A sum of squares for an Ising model with Dzyaloshinskii–Moriya terms on an infinite chain

Each site has a spin ½ with Pauli matrices X, Y, Z, and a string is a product of these. H is the sum of h over all shifts of the site numbers. Enclose the ground-state energy per site, e₀, for
  (a) h = 2Z₁Z₂ + X₁Z₂ − Z₁X₂
  (b) h = −2Z₁Z₂ + X₁Z₂ − Z₁X₂

(a) Giving each term its own lowest eigenvalue, e₀ ≥ −4. The aim is to write the energy as a constant plus squares A†A, whose means cannot be negative. H is unchanged by shifts. Average the ground state over them, and write ≃ between operators that then have equal means. In A†A, two strings with real coefficients leave a cross term only if they commute, and a relative factor i reverses that. Take
  A₁ = Z₂ + X₂ + Z₃ − iZ₁Y₂
    A₁†A₁ = 4 + 2Z₂Z₃ − 2Z₁X₂ + 2X₂Z₃ + 2Z₁Z₂ ≃ 4 + 4Z₁Z₂ − 2Z₁X₂ + 2X₁Z₂
Let W = A₁†A₁, and compare it with the energy term by term:
operator | coefficient in W | in 2h
Z₁Z₂ | 4 | 4
X₁Z₂ | 2 | 2
Z₁X₂ | −2 | −2
1 | 4 | 0
So 2h ≃ W − 4. As ⟨W⟩ ≥ 0, e₀ ≥ −2.

For an upper bound, take the uniform mixture with Z₁Z₂ = Z₂Z₃ = −1, repeated every two sites. Only products of the fixed strings have nonzero means, so ⟨X₁Z₂⟩ = ⟨Z₁X₂⟩ = ⟨X₂Z₃⟩ = ⟨Z₂X₃⟩ = 0. The terms of h and of its shift by 1 give e₀ ≤ [2·(−1) + 2·(−1)]/2 = −2. The bounds meet, so e₀ = −2.

(b) Term by term, e₀ ≥ −4. Average as before. Take
  A₁ = Z₂ − X₂ − Z₃ − iZ₁Y₂
    A₁†A₁ = 4 − 2Z₂Z₃ − 2Z₁X₂ + 2X₂Z₃ − 2Z₁Z₂ ≃ 4 − 4Z₁Z₂ − 2Z₁X₂ + 2X₁Z₂
Let W = A₁†A₁:
operator | in W | in 2h
Z₁Z₂ | −4 | −4
X₁Z₂ | 2 | 2
Z₁X₂ | −2 | −2
1 | 4 | 0
So 2h ≃ W − 4. Thus e₀ ≥ −2.

For an upper bound, take the uniform mixture with Z₁Z₂ = Z₂Z₃ = 1, repeated every two sites. Then ⟨X₁Z₂⟩ = ⟨Z₁X₂⟩ = ⟨X₂Z₃⟩ = ⟨Z₂X₃⟩ = 0. The terms of h and of its shift by 1 give e₀ ≤ [−2 − 2]/2 = −2. The bounds meet, so e₀ = −2.